# Superexchange as a rigorous lower bound: 5 electrons in 5 orbitals of Mn(NO)H with its N–O bond stretched to 2.40 Å

Mn(NO)H, linear at the metal, with its N–O bond stretched from 1.17 to 2.40 Å. It lies along z. We keep 5 electrons in 5 atom-centred combinations of ROHF/def2-SVP orbitals of the quartet, and freeze the other 36. They are 1 = p(N→O), 2 = p(O→N), 3 = d(Mn), 4 = dxy(Mn), 5 = py(O). Only the Coulomb integrals (pp|qq) and the larger exchange integrals (pq|pq) are kept, and the mean field of the others is included in h.

H = Σ h_pq E_pq + ½ Σ (pq|rs) (E_pq E_rs − δ_qr E_ps), where E_pq = a†_p↑ a_q↑ + a†_p↓ a_q↓. It is defined by these rounded integrals, in units of 10 millihartree, with h_pq = h_qp and (pq|rs) = (qp|rs) = (rs|pq). Any others are zero.
h11 = −157, h22 = −189, h33 = −202, h44 = −202, h55 = −189, h12 = −8, h13 = −3
(11|11) = 72, (11|22) = 27, (11|33) = 29, (11|44) = 29, (11|55) = 24, (22|22) = 74, (22|33) = 15, (22|44) = 15, (22|55) = 70, (33|33) = 86, (33|44) = 83, (33|55) = 13, (44|44) = 88, (44|55) = 13, (55|55) = 82
(25|25) = 4

Proved bounds are rounded outwards, and the gaps between them come from the printed numbers. Means, estimates and other approximate numbers below are rounded one at a time, so a list of them can miss its exact total in the last digit, and one that shows as zero may just be small. The bounds and gains that are used to compare choices come from unrounded coefficients, so a proof with rounded ones can differ from them. Choices that are combined are tuned again together, so their gains do not simply add.

The aim is to bound the lowest energy E of 5 electrons from below, starting from the limit of weak hopping. Write n_p = E_pp, T_pq = E_pq + E_qp and S_p for the spin in orbital p, with numbers in place of subscripts, as in T12.

## Charges, spins and hops

An exchange integral K = (pq|pq) contributes −2K S_p·S_q − ½ K n_p n_q, and also moves a pair between the occupations (n_p, n_q) = (2, 0) and (0, 2) with the amplitude K. Adding K to the energy of each of those two makes that pair hopping a square. Dropping these squares leaves
H ≥ D − 8 T12 − 3 T13 − 8 S2·S5,
where D depends only on the occupations. It is Σ h_pp n_p, plus (pp|pp) for each doubly occupied orbital, plus ((pp|qq) − ½ K) n_p n_q for each p < q, less K where they hold (2, 0) or (0, 2).

Writing the occupations of orbitals 1 to 5 in a row, D is lowest for 11111, where it is −623. If the hops t T_pq between two singly occupied orbitals lead to occupations that are higher by Δ and Δ′, second-order perturbation theory lowers their singlet by J ≈ 2t²/Δ + 2t²/Δ′. That is Anderson's superexchange, which is an estimate and not a bound.

| hop | t | rise in D | estimated J |
| --- | --- | --- | --- |
| T12 | −8 | 61 (to 20111), 31 (to 02111) | 6.23 |
| T13 | −3 | 57 (to 21011), 43 (to 01211) | 0.73 |

## A trial state

H is small enough to diagonalize numerically, so we use the ground state to choose the total spin and up to six ways to pair the spins. Start from a spin state Φ with the occupations 11111, creating the electrons in the order of their orbitals. A bracket [pq] means that the spins of p and q are ↑↓ − ↓↑, and any other lone spin is up. Then mix in the hops, with amplitudes that are tuned between 0 and twice the estimate −t/Δ, and rounded:
Φ = 10[12] + 5[15] + [13]
X = 0.13 E12 + 0.23 E21 + 0.06 E13 + 0.07 E31
ψ = (1 + X + X²/2) Φ
Summing exactly over its determinants gives, for the main couplings and hops,
⟨S1·S2⟩ ≈ −0.58, ⟨S2·S5⟩ ≈ 0.19
⟨T12⟩ ≈ 1.09, ⟨T13⟩ ≈ 0.18
The hops contribute −9.24 to its energy and the rest of H −620.45, both rounded up, so E ≤ −629.69.

## Completing the square on each hop

When orbitals p and q hold two electrons, T_pq connects only their singlet |s⟩ to |20⟩ and |02⟩, each with the amplitude √2. For any α, α′ > 0 take the vectors x = α|20⟩ + √2 t|s⟩ and y = α′|02⟩ + √2 t|s⟩. The nonnegative operator xx†/α + yy†/α′ is then that part of t T_pq, plus α|20⟩⟨20| + α′|02⟩⟨02| + J|s⟩⟨s|. When they hold one or three electrons, T_pq has the eigenvalues ±1, so t T_pq + |t| ≥ 0. Altogether,
t T_pq ≥ −F(n_p, n_q) − J |s⟩⟨s|, with J = 2t²/α + 2t²/α′,
where F(2, 0) = α, F(0, 2) = α′, F = |t| when n_p + n_q is odd, and F = 0 otherwise. On singly occupied orbitals |s⟩⟨s| = ¼ − S_p·S_q.

A larger α gives a smaller J, but it is taken from the energy of the ionic occupations, which mustn't sink below the rest. So α can be about Δ, less |t| for each other hop that the transfer leaves with an odd number of electrons, plus the spin energy that the transfer destroys. Occupations with two transfers limit the sum of two α, and at a fixed sum, Σ t²/α is least with each α in proportion to |t|. These values were tuned numerically, and each J is rounded up. To allow for rounding, the tuning for a proof keeps 1.5 millihartree to spare on all the occupations but those of Φ.

| hop | Σ of the sizes of the other hops at its ends | α | α′ | J |
| --- | --- | --- | --- | --- |
| T12 | 3 | 51 | 32 | 6.51 |
| T13 | 8 | 16 | 10 | 2.93 |

Now H is at least D − Σ F plus spin terms. These are −J/4 for each hop whose orbitals are both singly occupied, and the Heisenberg model
6.51 S1·S2 + 2.93 S1·S3 − 8 S2·S5

## Bounding the spins

Each S_p·S_q lies between −¾ and ¼, which gives about −9.08. But a spin can't satisfy all its couplings at once, so split the model into clusters and bound each whole. Three spins with the couplings a, b and c have their lowest doublet at −(a + b + c)/4 − ½ √(a² + b² + c² − ab − bc − ca), because adding (a + b + c)/4 leaves an operator whose square is constant on doublets. The formula for three spins also gives the lowest singlet of four spins, with a, b, c = J12 + J34, J13 + J24, J14 + J23 in terms of their couplings. Every level of four spins that isn't a singlet appears among the four states with one spin down.

- 6.51 S1·S2 + 2.93 S1·S3 − 8 S2·S5 has a, b, c = 6.51, −5.07, 0, so the lowest singlet is near −5.39, the lowest state with one spin down near −6.49 and the state with all spins up near 0.36. It is at least −6.49.

With −J/4 for each hop between lone spins, summed and rounded down, the spin terms in 11111 are at least −6.49 − 2.36 = −8.85.

## Checking the occupations

An empty or doubly occupied orbital has no spin, so it drops out of its clusters, and what is left of each is bounded in the same way, rounding down. What remains is a classical problem: to find the lowest total among the 51 ways to occupy the orbitals. The closest contenders are these.

| occupations | D − D(11111) | Σ F | spin terms, at least | total |
| --- | --- | --- | --- | --- |
| 11111 | 0 | 0 | −8.85 | −8.85 |
| 11201 | 3 | 3 | −7.56 | −7.56 |
| 10112 | 3 | 8 | −2.94 | −7.94 |
| 11021 | 5 | 3 | −7.56 | −5.56 |
| 10202 | 6 | 11 | 0 | −5 |
| 02201 | 34 | 42 | 0 | −8 |
| 20012 | 59 | 67 | 0 | −8 |

The other 44 have totals of at least −4. Hence E ≥ −623 − 8.85 = −631.85.

The lower bound is at most 2.16 below the upper bound. Evaluating each nonnegative part in ψ shows where that slack lies.

| part | slack |
| --- | --- |
| the squares for T12 | 0.18 |
| the squares for T13 | 0.82 |
| the squares for pair hopping | 0.00 |
| the bounds on the spin terms | 0.21 |
| occupations whose total isn't the lowest | 0.94 |
| rounding of the total and of the rows above | 0.01 |

## Letting α depend on the other orbitals

A transfer can cost much less once other electrons have moved, and a single α has to respect the cheapest case. The least rise in D for each of the main hops between lone spins, first from 11111 and then from any occupations with one electron at each of its ends, is: T12, 31 and −31; T13, 43 and −23.

The other orbitals' occupations commute with T_pq, so its squares may depend on them. When they differ from those in 11111, use other values β and β′ in place of α and α′. The singlet then costs 2t²/β + 2t²/β′, and any excess over J, rounded up, becomes F(1, 1).

With everything optimized again and nothing rounded, the bound would be about −631.74 without any β. From there, using β for one hop would gain (computed, not proved): T12, 0.87; T13, 0.87. Doing it for all of these would gain 1.00. A hop can help with others though not alone, so start from all of them, and leave out each in turn, smallest gain first, if nine tenths of that total remains. Do it for T12 and T13.

| hop | α | α′ | J | β, β′ and F(1, 1) |
| --- | --- | --- | --- | --- |
| T12 | 42 | 35 | 6.71 | 49, 31, 0.04 |
| T13 | 54 | 40 | 0.79 | 17, 10, 2.07 |

The clusters become
- 6.71 S1·S2 + 0.79 S1·S3 − 8 S2·S5 has a, b, c = 6.71, −7.21, 0, so the lowest singlet is near −5.90, the lowest state with one spin down near −6.13 and the state with all spins up near −0.13. It is at least −6.14.

With −J/4 for each hop between lone spins, summed and rounded down, the spin terms in 11111 are at least −6.14 − 1.88 = −8.02.

| occupations | D − D(11111) | Σ F | spin terms, at least | total |
| --- | --- | --- | --- | --- |
| 11111 | 0 | 0 | −8.02 | −8.02 |
| 11201 | 3 | 3.04 | −7.74 | −7.78 |
| 10112 | 3 | 10.07 | −0.8 | −7.87 |
| 11021 | 5 | 3.04 | −7.74 | −5.78 |
| 10202 | 6 | 11 | 0 | −5 |
| 02111 | 31 | 38 | 0 | −7 |
| 02201 | 34 | 41 | 0 | −7 |
| 01211 | 43 | 48 | −2 | −7 |
| 21011 | 57 | 62 | −2 | −7 |
| 20012 | 59 | 66 | 0 | −7 |

The other 41 have totals of at least −3. Hence E ≥ −623 − 8.02 = −631.02.

The lower bound is at most 1.33 below the upper bound. Evaluating each nonnegative part in ψ shows where that slack lies.

| part | slack |
| --- | --- |
| the squares for T12 | 0.35 |
| the squares for T13 | 0.27 |
| the squares for pair hopping | 0.00 |
| the bounds on the spin terms | 0.02 |
| occupations whose total isn't the lowest | 0.67 |
| rounding of the total and of the rows above | 0.02 |

## Result

So −631.02 ≤ E ≤ −629.69 is proved for this Hamiltonian. The window is 1.33 wide (about 13 millihartree). Diagonalizing in floating point gives E ≈ −629.71, which isn't part of the proof.

# The same method for two C–As σ bonds and one unpaired electron of the radical N#C[As]C#N with its C2–As and As–C4 bonds stretched to 2.65 Å

The radical C₂AsN₂ (SMILES N#C[As]C#N, with its heavy atoms numbered from the left), with its C2–As and As–C4 bonds stretched from 1.86 to 2.65 Å. We keep 5 electrons in 5 atom-centred combinations of ROHF/def2-SVP orbitals of the doublet, and freeze the other 54. They are 1 = sp(C2→As), 2 = p(As→C2), 3 = p(As→C4), 4 = sp(C4→As), 5 = px(As). Only the Coulomb integrals (pp|qq) and the larger exchange integrals (pq|pq) are kept, and the mean field of the others is included in h.

H = Σ h_pq E_pq + ½ Σ (pq|rs) (E_pq E_rs − δ_qr E_ps), where E_pq = a†_p↑ a_q↑ + a†_p↓ a_q↓. It is defined by these rounded integrals, in millihartree, with h_pq = h_qp and (pq|rs) = (qp|rs) = (rs|pq). Any others are zero.
h11 = −1638, h22 = −1576, h33 = −1576, h44 = −1638, h55 = −1531, h12 = −118, h13 = −9, h23 = −6, h24 = −9, h34 = −118
(11|11) = 689, (11|22) = 277, (11|33) = 220, (11|44) = 169, (11|55) = 220, (22|22) = 403, (22|33) = 352, (22|44) = 220, (22|55) = 356, (33|33) = 403, (33|44) = 277, (33|55) = 356, (44|44) = 689, (44|55) = 220, (55|55) = 409
(23|23) = 25

The aim is to bound the lowest energy E of 5 electrons from below, starting from the limit of weak hopping.

## Charges, spins and hops

An exchange integral K = (pq|pq) contributes −2K S_p·S_q − ½ K n_p n_q, and also moves a pair between the occupations (n_p, n_q) = (2, 0) and (0, 2) with the amplitude K. Adding K to the energy of each of those two makes that pair hopping a square. Dropping these squares leaves
H ≥ D − 118 T12 − 9 T13 − 6 T23 − 9 T24 − 118 T34 − 50 S2·S3,
where D depends only on the occupations. It is Σ h_pp n_p, plus (pp|pp) for each doubly occupied orbital, plus ((pp|qq) − ½ K) n_p n_q for each p < q, less K where they hold (2, 0) or (0, 2).

Writing the occupations of orbitals 1 to 5 in a row, D is lowest for 11111, where it is −5304.5.

| hop | t | rise in D | estimated J |
| --- | --- | --- | --- |
| T12 | −118 | 43.5 (to 20111), 494.5 (to 02111) | 696.5 |
| T13 | −9 | 100.5 (to 21011), 551.5 (to 01211) | 1.9 |
| T23 | −6 | 38.5 (to 12011), 38.5 (to 10211) | 3.7 |
| T24 | −9 | 551.5 (to 12101), 100.5 (to 10121) | 1.9 |
| T34 | −118 | 494.5 (to 11201), 43.5 (to 11021) | 696.5 |

## A trial state

H is small enough to diagonalize numerically, so we use the ground state to choose the total spin and up to six ways to pair the spins. Start from a spin state Φ with the occupations 11111, creating the electrons in the order of their orbitals. A bracket [pq] means that the spins of p and q are ↑↓ − ↓↑, and any other lone spin is up. Then mix in the hops, with amplitudes that are tuned between 0 and twice the estimate −t/Δ, and rounded:
Φ = 10[12][34] + [13][24]
X = 0.61 E12 + 0.18 E21 + 0.02 E31 + 0.03 E23 + 0.03 E32 + 0.02 E24 + 0.18 E34 + 0.61 E43
ψ = (1 + X + X²/2) Φ
Summing exactly over its determinants gives, for the main couplings and hops,
⟨S1·S2⟩ ≈ −0.50, ⟨S3·S4⟩ ≈ −0.50
⟨T12⟩ ≈ 1.63, ⟨T34⟩ ≈ 1.63
The hops contribute −385.89 to its energy and the rest of H −5244.65, both rounded up, so E ≤ −5630.5.

## Completing the square on each hop

These values were tuned numerically, and each J is rounded up.

| hop | Σ of the sizes of the other hops at its ends | α | α′ | J |
| --- | --- | --- | --- | --- |
| T12 | 24 | 206 | 597 | 181.9 |
| T13 | 242 | 55 | 115 | 4.4 |
| T23 | 254 | 9.1 | 9.1 | 15.9 |
| T24 | 242 | 115 | 55 | 4.4 |
| T34 | 24 | 597 | 206 | 181.9 |

Now H is at least D − Σ F plus spin terms. These are −J/4 for each hop whose orbitals are both singly occupied, and the Heisenberg model
181.9 S1·S2 + 4.4 S1·S3 − 34.1 S2·S3 + 4.4 S2·S4 + 181.9 S3·S4

## Bounding the spins

Each S_p·S_q lies between −¾ and ¼, which gives about −288.0. But a spin can't satisfy all its couplings at once, so split the model into clusters and bound each whole.

- 181.9 S1·S2 + 4.4 S1·S3 − 34.1 S2·S3 + 4.4 S2·S4 + 181.9 S3·S4 has a, b, c = 363.8, 8.8, −34.1, so the lowest singlet is near −273.8, the lowest state with one spin down near −101.7 and the state with all spins up near 84.6. It is at least −273.8.

With −J/4 for each hop between lone spins, summed and rounded down, the spin terms in 11111 are at least −273.8 − 97.2 = −371.

## Checking the occupations

What remains is a classical problem: to find the lowest total among the 51 ways to occupy the orbitals. The closest contenders are these.

| occupations | D − D(11111) | Σ F | spin terms, at least | total |
| --- | --- | --- | --- | --- |
| 11111 | 0 | 0 | −371 | −371 |
| 20111 and one more with the same numbers | 43.5 | 230 | −182 | −368.5 |
| 20021 | 155.5 | 522 | 0 | −366.5 |
| 20201 and one more with the same numbers | 444.5 | 812.1 | 0 | −367.6 |
| 02201 | 1057.5 | 1424 | 0 | −366.5 |

The other 44 have totals of at least −318.5. Hence E ≥ −5304.5 − 371 = −5675.5.

The lower bound is at most 45.0 below the upper bound.

| part | slack |
| --- | --- |
| the squares for T12 | 7.6 |
| the squares for T34 | 7.6 |
| the squares for the weaker hops | 25.5 |
| the squares for pair hopping | 0.6 |
| the bounds on the spin terms | 0.1 |
| occupations whose total isn't the lowest | 3.6 |

## Letting α depend on the other orbitals

The least rise in D for each of the main hops between lone spins, first from 11111 and then from any occupations with one electron at each of its ends, is: T12, 43.5 and −50; T13, 100.5 and 27; T23, 38.5 and −75.5; T24, 100.5 and 27; T34, 43.5 and −50.

The other orbitals' occupations commute with T_pq, so its squares may depend on them. When they differ from those in 11111, use other values β and β′ in place of α and α′.

With everything optimized again and nothing rounded, the bound would be about −5673.4 without any β. From there, using β for one hop would gain (computed, not proved): T12, 2.3; T13, 0.4; T23, 1.5; T24, 0.4; T34, 2.3. Doing it for all of these would gain 5.8. A hop can help with others though not alone, so start from all of them, and leave out each in turn, smallest gain first, if nine tenths of that total remains. Do it for T12 and T34.

| hop | α | α′ | J | β, β′ and F(1, 1) |
| --- | --- | --- | --- | --- |
| T12 | 202 | 653 | 180.6 | 218, 531, 0 |
| T13 | 41 | 178 | 4.9 | none |
| T23 | 57 | 57 | 2.6 | none |
| T24 | 178 | 41 | 4.9 | none |
| T34 | 653 | 202 | 180.6 | 531, 218, 0 |

The clusters become
- 180.6 S1·S2 + 4.9 S1·S3 − 47.4 S2·S3 + 4.9 S2·S4 + 180.6 S3·S4 has a, b, c = 361.2, 9.8, −47.4, so the lowest singlet is near −272.5, the lowest state with one spin down near −104.6 and the state with all spins up near 80.9. It is at least −272.6.

With −J/4 for each hop between lone spins, summed and rounded down, the spin terms in 11111 are at least −272.6 − 93.4 = −366.

| occupations | D − D(11111) | Σ F | spin terms, at least | total |
| --- | --- | --- | --- | --- |
| 11111 | 0 | 0 | −366 | −366 |
| 20111 and one more with the same numbers | 43.5 | 226 | −180.7 | −363.2 |
| 20021 | 155.5 | 518 | 0 | −362.5 |
| 20201 and one more with the same numbers | 444.5 | 806 | 0 | −361.5 |
| 11201 and one more with the same numbers | 494.5 | 677 | −180.7 | −363.2 |
| 02201 | 1057.5 | 1418 | 0 | −360.5 |

The other 42 have totals of at least −324.5. Hence E ≥ −5304.5 − 366 = −5670.5.

The lower bound is at most 40.0 below the upper bound.

| part | slack |
| --- | --- |
| the squares for T12 | 7.7 |
| the squares for T34 | 7.7 |
| the squares for the weaker hops | 22.0 |
| the squares for pair hopping | 0.6 |
| the bounds on the spin terms | 0.1 |
| occupations whose total isn't the lowest | 1.8 |
| rounding of the total and of the rows above | 0.1 |

## Result

So −5670.5 ≤ E ≤ −5630.5 is proved for this Hamiltonian. The window is 40.0 millihartree wide. Diagonalizing in floating point gives E ≈ −5642.3, which isn't part of the proof.